A two-dimensional acceptor with heavy–light hole mixing

In effective atomic units H = ½p² + 0.25[(p_x² − p_y²)σ_x + 2p_xp_yσ_y] − 0.1σ_z − 1/r, with Pauli matrices σ for the two hole subbands. Enclose E, the lowest level with F_z = L_z + σ_z = 3, in the 2D continuum.

Bounds are rounded outwards (lower ones down, upper ones up), and each ε up to which W ≥ 0 is proved is rounded down. Gaps and percentages come from the printed numbers.

The bands' inverse masses are 0.5 and 1.5. At p = 0 the states σ_z = 1, −1 have energies −0.1 and 0.1, so the lowest edge is E₀ = −0.1. The kinetic energy is ½p·Gp for a 4×4 matrix G, whose symmetric choice has eigenvalues 0, 1 (×2) and 2. The momenta commute, so ½iε_abσ_z can be added to G_ab for free, which makes them 0.5 (×3) and 2.5.

The kinetic energy is at least 0.25p², and the sector's lowest Coulomb level has n = 5/2, so E ≥ −1/(2·0.5·2.5²) − 0.1 ≥ −0.26000. From above, the trial function r² e^(−λr) with n, m, spin = 5/2, 2, ↑ has ⟨H⟩ = 0.5λ² − 0.4λ − 0.1, and λ = 0.4 gives E ≤ −0.18.

To prove E ≥ ε, show that H − ε has no negative eigenvalue. For a share t of the kinetic energy, write H − ε = [t(p² + λ²)/2 − 1/r] + W. The bracket is diagonal in the Sturmians, which are Coulomb functions with the common exponent λ and ⟨1/r⟩ = 1. Its entries are tλn − 1, with n = radial nodes + |m| + ½, so only the first few are negative. W is a sum of squares ‖Xψ‖². Projecting each Xψ on a few Sturmians can only lower it, and leaves a finite matrix (Bazley–Fox).

Take t = 0.49, λ = 0.69 and ε = −0.21665, so that W = ½p·(G − 0.49)p + diag(0.0000055, 0.2000055). Drop the last term, which is positive. Let c₁ to c₈ be ψ's coefficients on (n, m, spin) = (5/2, 2, ↑), (7/2, 2, ↑), (9/2, 2, ↑), (9/2, 4, ↓), (11/2, 2, ↑), (11/2, 4, ↓), (13/2, 2, ↑), (13/2, 4, ↓). The bracket is nonnegative on all others, and on these it gives
  −0.15475c₁² + 0.18335c₂² + 0.52145c₃² + 0.52145c₄² + 0.85955c₅² + 0.85955c₆² + 1.19765c₇² + 1.19765c₈².
Projected on n ≤ 11/2, the term in p·(G − t)p adds
  0.4347(c₁ + 0.4152c₂ − 0.08316c₃ − 1.307c₄ − 0.1553c₅ − 0.5325c₆ − 0.07984c₇ − 0.2165c₈)²
  + 0.4901(c₂ + 0.4216c₃ + 0.07811c₄ − 0.3739c₅ − 1.282c₆ − 0.1923c₇ − 0.5214c₈)²
  + 0.4497(c₃ + (25√7/357)c₄ + 0.009580c₅ + 0.002711c₆ − 0.4561c₇ − 1.237c₈)²
  + 0.03004(c₄ + 0.2550c₆ − 0.03502c₈)²
  + 0.01030(c₅ + (25√3/153)c₆ + (√2/2)c₇ + 0.6328c₈)²
  + 0.02614(c₆ + (√5/5)c₈)²
  + 0.003450(c₇)²
  + 0.02043(c₈)².
The sum has the diagonal 0.280, 0.748, 1.06, 1.31, 0.949, 1.82, 1.32, 2.07. Eliminating c₈ down to c₁ gives the pivots 2.07, 1.27, 1.74, 0.906, 1.27, 0.809, 0.427, 0.019. With no negative pivots, E ≥ −0.21665.

Now every square is projected on n ≤ N + 1. The upper bound is Rayleigh–Ritz's on n ≤ N, with its own λ, and both are checked in interval arithmetic.
N | functions | λ | t | lower | upper | gap/binding | seconds, given λ
5/2 | 1 | 0.7 | 0.47 | −0.216 | −0.180 | 0.39 | 0.05
7/2 | 2 | 0.65 | 0.45 | −0.1954 | −0.180 | 0.17 | 0.05
9/2 | 4 | 0.65 | 0.44 | −0.19306 | −0.19148 | 0.017 | 0.04
13/2 | 8 | 0.8 | 0.28 | −0.192432 | −0.192270 | 0.0018 | 0.04
17/2 | 12 | 0.8 | 0.28 | −0.192378 | −0.1923581 | 2.2e-4 | 0.04
23/2 | 18 | 1 | 0.18 | −0.1923655 | −0.19236325 | 2.4e-5 | 0.04
31/2 | 26 | 1.2 | 0.12 | −0.19236417 | −0.192363954 | 2.3e-6 | 0.06
43/2 | 38 | 1.2 | 0.12 | −0.192364002 | −0.192363988 | 1.5e-7 | 0.07
The binding energy obeys 0.092363988 ≤ E₀ − E ≤ 0.092364002, and relative gaps use its lower end. The earlier lower bounds fall short of the best upper one by 73% (heaviest mass) and 26% (the worked projection).

At N = 23/2 and λ = 1, a small t leaves more Sturmians with tλn < 1, and a large t makes W ≥ 0 fail sooner:
t | 1/(tλ) | W ≥ 0 is proved up to ε = | lower
0.02 | 50.0 | −0.11000 | none found
0.04 | 25.0 | −0.12000 | none found
0.1 | 10.0 | −0.15000 | −0.1923659
0.18 | 5.56 | −0.19000 | −0.1923655
0.33 | 3.03 | −0.26500 | −0.2651

The best Ritz function's moments (uncertified), with the first trial's in brackets, are ⟨1/r⟩ ≈ 0.202 (0.160), ⟨r⟩ ≈ 6.07 (7.50), ⟨p²⟩ ≈ 0.274 (0.160) and ⟨σ_z⟩ ≈ 0.913 (1.00). The weights of abs(m) = 2 and 4 are 0.9564 and 0.0436.

Other levels, bounded the same way:
sector | level | lower | upper | level − E ≥ | ≤
F_z = 1 | 1 | −2.61409 | −2.61376 | −2.42173 | −2.42139
F_z = 0 | 1 | −0.463764 | −0.463758 | −0.271401 | −0.271393
F_z = 2 | 1 | −0.375304 | −0.375302 | −0.182941 | −0.182937

Varying the coefficient of −σ_z:
coefficient of −σ_z | E₀ | binding at least | at most
0 | 0 | 0.112816 | 0.112820
0.05 | −0.05 | 0.098667 | 0.098671
0.1 | −0.1 | 0.092363 | 0.092365
0.2 | −0.2 | 0.087131 | 0.087134
0.4 | −0.4 | 0.083791 | 0.083794